Enclosing the natural occupation numbers of trans-diazene

trans-Diazene, HNNH, is a chain H–N–N–H with dihedral angle τ (0° is cis), with its middle bond along z, lying in the yz plane when planar. It has N–H = 1.04 Å, N–N = 1.24 Å, ∠HNN = 107° and τ = 180°. Ĥ is the Coulomb Hamiltonian of 10 electrons (6 more are frozen) in 9 orbitals: 2bu² 3ag² 3bu² 1au² 4ag² of Hartree–Fock (RHF) in cc-pVDZ, and the 4 virtual combinations closest to the STO-3G space. Its rounded integrals define a finite-basis problem, not the continuum one. Energies are in mEh, with totals counted from E(RHF) = −110.007 Eh. The Fock levels are 2bu −928 (70% on N), 3ag −660 (73% on N), 3bu −640 (95% on N), 1au −510 (100% on N), 4ag −398 (87% on N), 1bg 214 (100% on N), 4bu 528 (65% on H), 5ag 601 (51% on H) and 5bu 821 (100% on N). Percentages are uncertified weights of orbitals on sets of like atoms and, below, of vectors in excitations i → a of the RHF determinant (only the largest are listed).

ψ is the lowest of 1402 ¹Ag states (in C₂h), and n₁ ≥ … ≥ n₉ are the eigenvalues of its spin-summed one-electron density matrix. Given sharp floors L under its energy and β under the next level, bound them from the energies E and occupations of trial states φ: configuration interaction truncated by excitation rank. Bounds are rounded outwards. Widths are taken from the printed bounds; other table entries, intermediate steps and diagnostics use unrounded values.

As an exception, sums of occupations come from their rounded bounds. The margin (±) from Weyl's inequality is rounded up.

The second ¹Ag level (86% 4ag² → 1bg²), rounded down, is β = 273. A verified Cholesky factorization of Ĥ − β plus a rank-one term proves that only ψ lies below it (this step needs the whole matrix, and is not timed below). A converged Temple bound gives L ≈ −112.5354. By Eckart, the angle between φ and ψ has sin²θ ≤ (E − L)/(β − L). Half of any orbital's occupation is a probability, sin²α, and no measurement separates two states by more than their angle, so α moves by at most θ. By min–max this holds for each n_k.

CISD lies 6.1442 above L, so θ ≤ arcsin √(6.1442/385.535) ≈ 0.1266. Its n₆ = 0.0734 has α = 0.1928, so ψ's lies between 2 sin²(0.1928 − θ) and 2 sin²(0.1928 + θ), in [0.008, 0.198]. Its n₅ = 1.9318 has α = 1.3850, so ψ's lies between 2 sin²(1.3850 − θ) and 2 sin²(1.3850 + θ), in [1.811, 1.994]. Weyl's inequality with the trace distance gives only n₆ = 0.0734 ± 0.253, which does not even prove it positive. The last column divides by the uncertified true n₆ = 0.0853.
φ | dimension | ms to find φ | E − L | θ ≤ | true θ (uncertified) | n₅ of φ | of ψ | n₆ of φ | of ψ | width/n₆
RHF | 1 | <0.1 | 113 | 0.571 | 0.28 | 2 | [1.416, 2] | 0 | [0, 0.584] | 6.8
CISD | 72 | 1 | 6.14 | 0.127 | 0.050 | 1.9318 | [1.811, 1.994] | 0.0734 | [0.008, 0.198] | 2.2
CISDT | 286 | 7 | 5.23 | 0.117 | 0.045 | 1.9315 | [1.822, 1.991] | 0.0747 | [0.012, 0.188] | 2.1
CISDTQ | 734 | 77 | 0.124 | 0.0180 | 0.0055 | 1.9217 | [1.907, 1.936] | 0.0850 | [0.071, 0.101] | 0.35
CISDTQ5 | 1138 | 230 | 0.0717 | 0.0137 | 0.0041 | 1.9216 | [1.910, 1.932] | 0.0851 | [0.074, 0.097] | 0.27
CISDTQ56 | 1351 | 390 | 0.000650 | 0.00130 | 0.00034 | 1.9215 | [1.9204, 1.9225] | 0.0853 | [0.0842, 0.0864] | 0.026

With CISDTQ56's θ ≤ 0.00130:
occupation | φ's natural orbital | in φ | α | in ψ
n₁ | 71% 3bu | 1.9935 | 1.5137 | [1.99318, 1.99378]
n₂ | 77% 4ag | 1.9823 | 1.4766 | [1.98180, 1.98278]
n₃ | 71% 2bu | 1.9786 | 1.4671 | [1.9780, 1.9791]
n₄ | 77% 3ag | 1.9714 | 1.4509 | [1.9707, 1.9720]
n₅ | 100% 1au | 1.9215 | 1.3713 | [1.9204, 1.9225]
n₆ | 100% 1bg | 0.0853 | 0.2080 | [0.0842, 0.0864]
n₇ | 77% 4bu | 0.0267 | 0.1159 | [0.0261, 0.0274]
n₈ | 100% 5ag | 0.0248 | 0.1116 | [0.0242, 0.0255]
n₉ | 77% 5bu | 0.0160 | 0.0894 | [0.01549, 0.01642]

The weak occupations, from n₆ on, add up to [0.1499, 0.1558], while 10 less the others gives [0.1498, 0.1560]. Between 0.02 and 1.98, a common rule for choosing active orbitals, lie n₃ to n₈, and provably no others. Lowering L by 0.1 would widen n₆ to [0.072, 0.099], by 1 to [0.048, 0.132] and by 10 to [0.004, 0.259].

Varying N–N, with new orbitals, CISDTQ56 gives:
N–N | E − L | β − L | θ ≤ | n₅ of φ | of ψ | n₆ of φ | of ψ
1.10 Å | 0.000248 | 457 | 0.000737 | 1.9480 (1au) | [1.94757, 1.94852] | 0.0584 (1bg) | [0.05785, 0.05886]
1.24 Å | 0.000650 | 386 | 0.00130 | 1.9215 (1au) | [1.9204, 1.9225] | 0.0853 (1bg) | [0.0842, 0.0864]
1.40 Å | 0.00191 | 331 | 0.00241 | 1.8809 (1au) | [1.8786, 1.8832] | 0.1261 (1bg) | [0.1237, 0.1285]
1.50 Å | 0.00349 | 307 | 0.00337 | 1.8495 (1au) | [1.8459, 1.8531] | 0.1575 (1bg) | [0.1539, 0.1612]

So n₆ rises at each step from 1.10 Å to 1.50 Å.